IMS localization for one electron and a row of nuclei

(a) One electron has H = −∇² − Σ2Zᵢ/rᵢ in Rydberg units, with fixed charges Z = (2, 1, 3) on a line at x = (0, 8, 12). Enclose its lowest energy E₀, without the nuclei's repulsion.
(b) As in (a), with x = (0, 20, 30).
(c) As in (a), with x = (0, 32, 48).

Bounds are rounded outwards (lower ones down, upper ones up), and each ramp's cost is rounded up. Percentage gaps come from the rounded numbers as printed.

(a) Sharing the kinetic energy in proportion to the charges gives the united atom's energy. The united atom gives E₀ ≥ −(2 + 1 + 3)² = −36. To use the distances, write H = ΣJHJ − Σ|∇J|² for cut-offs J on overlapping slabs, with ΣJ² = 1. A cosine ramp of width w costs π²/(4w²) < 5/(2w²), and a slab pays for its narrower ramp. With the kinetic energy a slab's own nucleus gives at least −Z², and each other one at least −2Z over its distance from the slab.

With the ramps on [6, 15/2] and [19/2, 11], the slabs give
  around x = 0: −4 − 4 − 4/3 − 10/9 = −94/9 > −10.45
  around x = 8: −1 − 2/3 − 6 − 10/9 = −79/9 > −8.78
  around x = 12: −9 − 8/19 − 4/3 − 10/9 = −2029/171 > −11.87
and E₀ is at least the least of these.

The 1s state of charge Z has ⟨1/r⟩ = 1/R − (1/R + Z)e^(−2ZR) about a point at distance R. The 1s state at x = 12 gives E₀ ≤ −9 − 1/3 + 37e^(−72)/3 − 1/2 + 13e^(−24)/2 < −9.83.

So −11.87 ≤ E₀ ≤ −9.83, a gap of 21% of the upper bound's size.

(b) The united atom gives E₀ ≥ −(2 + 1 + 3)² = −36.

With the ramps on [11, 19] and [25, 29], the slabs give
  around x = 0: −4 − 2 − 6/11 − 5/128 = −9271/1408 > −6.59
  around x = 20: −1 − 4/11 − 6 − 5/32 = −2647/352 > −7.52
  around x = 30: −9 − 4/25 − 2/5 − 5/32 = −7773/800 > −9.72
and E₀ is at least the least of these.

The 1s state at x = 30 gives E₀ ≤ −9 − 2/15 + 182e^(−180)/15 − 1/5 + 31e^(−60)/5 < −9.33.

So −9.72 ≤ E₀ ≤ −9.33, a gap of 4.2% of the upper bound's size.

(c) The united atom gives E₀ ≥ −(2 + 1 + 3)² = −36.

With the ramps on [9, 31] and [41, 47], the slabs give
  around x = 0: −4 − 2 − 6/17 − 5/968 > −6.359
  around x = 32: −1 − 4/9 − 6 − 5/72 = −541/72 > −7.514
  around x = 48: −9 − 4/41 − 2/9 − 5/72 = −9239/984 > −9.390
and E₀ is at least the least of these.

The 1s state at x = 48 gives E₀ ≤ −9 − 1/12 + 145e^(−288)/12 − 1/8 + 49e^(−96)/8 < −9.208.

So −9.390 ≤ E₀ ≤ −9.208, a gap of 2.0% of the upper bound's size.